Ground-state bootstrap of an anharmonic well in a magnetic field

A spinless particle of unit mass and charge moves in ℝ², with ħ = 1, in a uniform field B = 3 across the plane. H = ½(p − A)² + V, with A = ½B(−y, x) and
  V = −0.5(x² + y²) + 0.25(x² + y²)² − 0.5x²y².
Bound the ground energy E₀ on both sides.

Bounds, including those on V and trial energies, are rounded outwards (lower ones down, upper ones up). Widths, growth factors and percentages come from the printed numbers, and keep two significant digits.

Expanded,
  H = 0.5p_x² + 0.5p_y² − 1.5xp_y + 1.5yp_x + 0.25x⁴ + 0.25y⁴ + 0.625x² + 0.625y².
Means are averaged over the symmetries (x, y) → (−x, −y); y → −y with complex conjugation; (x, y) → (y, −x). The equations of motion are
  i[H, x] = p_x + 1.5y
  i[H, y] = p_y − 1.5x
  i[H, p_x] = 1.5p_y − x³ − 1.25x
  i[H, p_y] = −1.5p_x − y³ − 1.25y
and stationarity gives
  O = xp_x: ⟨p_x²⟩ + 1.5⟨xp_y⟩ + 1.5⟨yp_x⟩ − ⟨x⁴⟩ − 1.25⟨x²⟩ = 0
  O = yp_y: ⟨p_y²⟩ − 1.5⟨xp_y⟩ − 1.5⟨yp_x⟩ − ⟨y⁴⟩ − 1.25⟨y²⟩ = 0
No operator lowers the ground energy, so ⟨O†[H, O]⟩ ≥ 0:
  O = x − iy: −⟨xp_y⟩ + ⟨yp_x⟩ + 1.5⟨x²⟩ + 1.5⟨y²⟩ + 1 ≥ 0
  O = p_x + ip_y: −1.5⟨p_x²⟩ − 1.5⟨p_y²⟩ + ⟨x³p_y⟩ − ⟨y³p_x⟩ + 1.25⟨xp_y⟩ − 1.25⟨yp_x⟩ + 1.5⟨x²⟩ + 1.5⟨y²⟩ + 1.25 ≥ 0
  O = p_x − ip_y: 1.5⟨p_x²⟩ + 1.5⟨p_y²⟩ − ⟨x³p_y⟩ + ⟨y³p_x⟩ − 1.25⟨xp_y⟩ + 1.25⟨yp_x⟩ + 1.5⟨x²⟩ + 1.5⟨y²⟩ + 1.25 ≥ 0
  O = p_x − ix: −⟨p_x²⟩ + 1.5⟨xp_y⟩ − 1.5⟨yp_x⟩ − ⟨x⁴⟩ + 0.25⟨x²⟩ + 1.125 ≥ 0
  O = p_y − iy: −⟨p_y²⟩ + 1.5⟨xp_y⟩ − 1.5⟨yp_x⟩ − ⟨y⁴⟩ + 0.25⟨y²⟩ + 1.125 ≥ 0

The lowest Landau level and V ≥ −0.501, which a sum of squares proves, give E₀ ≥ 0.999. With mixed moments, H equals 0.97 + Σ v†Gv, where the positive pivots of G's Gaussian elimination show that it is a sum of squares:
  v = (y², x², 1), G = [0.25, 0, −0.2515; 0, 0.25, −0.2515; −0.2515, −0.2515, 0.5286], pivots ≈ 0.25, 0.25, 0.023
    v†Gv = 0.25x⁴ + 0.25y⁴ − 0.503x² − 0.503y² + 0.5286
  v = (p_y, ip_x, iy, x), G = [0.5, −0.4987, −0.7493, −0.75; −0.4987, 0.5, 0.75, 0.7493; −0.7493, 0.75, 1.128, 1.125; −0.75, 0.7493, 1.125, 1.128], pivots ≈ 0.50, 0.0026, 0.0024, 0.0024
    v†Gv = 0.5p_x² + 0.5p_y² − 1.5xp_y + 1.5yp_x + 1.128x² + 1.128y² − 1.4986
So E₀ ≥ 0.97.

By themselves, squares O†O with O above weight 2 add nothing, since their leading terms can't cancel. They count in the rows that impose both ⟨O†O⟩ ≥ 0 and ⟨O†[H, O]⟩ ≥ 0. The weights are 1 for x and y and 2 for each momentum. The table has the least and greatest ⟨H⟩ that the constraints allow, for all O up to a weight, from exactly checked semidefinite duals. The width between them is relative to E₀ − min V ≈ 1.80.

constraints | free moments | lower | upper | width | seconds
squares only | 5 | 0.999 | none | — | 0.02
both, weight 2 | 5 | 0.999 | 1.344 | 0.19 | 0.03
both, weight 3 | 10 | 1.254 | 1.337 | 0.046 | 0.04
both, weight 4 | 16 | 1.29500 | 1.326 | 0.017 | 0.1
both, weight 5 | 25 | 1.295610 | 1.321 | 0.014 | 0.4
both, weight 6 | 35 | 1.29562095 | 1.29661 | 5.5×10⁻⁴ | 2
both, weight 7 | 49 | 1.29562116 | 1.2956224 | 6.9×10⁻⁷ | 6

A trial state with 46 oscillator states a mode gives E₀ ≤ 1.29562117. With constraints left out at weight 6, each bound's distance from the opposite end of the best interval, [1.29562116, 1.29562117], grows by the factor in brackets:

restriction | lower | upper
momenta appear in no product | 1.16 (×6.2×10⁵) | 1.337 (×42)
no product of two momenta | 1.2896 (×27000) | 1.324 (×29)
no O above weight 2 mixes variables | 1.2909 (×21000) | 1.327 (×32)
⟨O†[H, O]⟩ ≥ 0 only to weight 5, stationarity kept | 1.295610 (×51) | 1.321 (×26)
⟨O†O⟩ only to weight 5 | 1.2956141 (×32) | 1.316 (×21)

With ⟨H⟩ at most the trial state's energy, the constraints bound other means, beside uncertified values.

mean of | certified at weight 6 | an optimum with squares only
L = xp_y − yp_x | [1.06667, 1.06669] | 2.00
x² + y² | [1.29297, 1.29298] | 2.00
(x² + y²)² | [2.46963, 2.46966] | 4.00

The trial states (x + iy)ᵐ exp(−(x² + y²)/4v) have energies
  m = 0: 0.25/v + 1.25v + 1.5v² ≤ 1.334 at v = 0.33
  m = 1: 0.5/v − 1.5 + 2.5v + 4.5v² ≤ 1.321 at v = 0.31
  m = 2: 0.75/v − 3 + 3.75v + 9v² ≤ 1.431 at v = 0.29
At B = 0, weight 6 and a trial state put the ground energy in [0.294470, 0.294471], so the diamagnetic shift is in [1.00115016, 1.00115117]. Keeping the zero-field state adds B²⟨x² + y²⟩/8 ≈ 1.501, which is 50% above the shift's upper bound. In other fields, at weight 6:

B | E₀ | ⟨xp_y − yp_x⟩
1.5 | [0.622890, 0.622892] | [0.0197, 0.0199]
4.5 | [1.999, 2.011] | [1.40, 2.18]
6 | [2.718, 2.733] | [2.67, 3.58]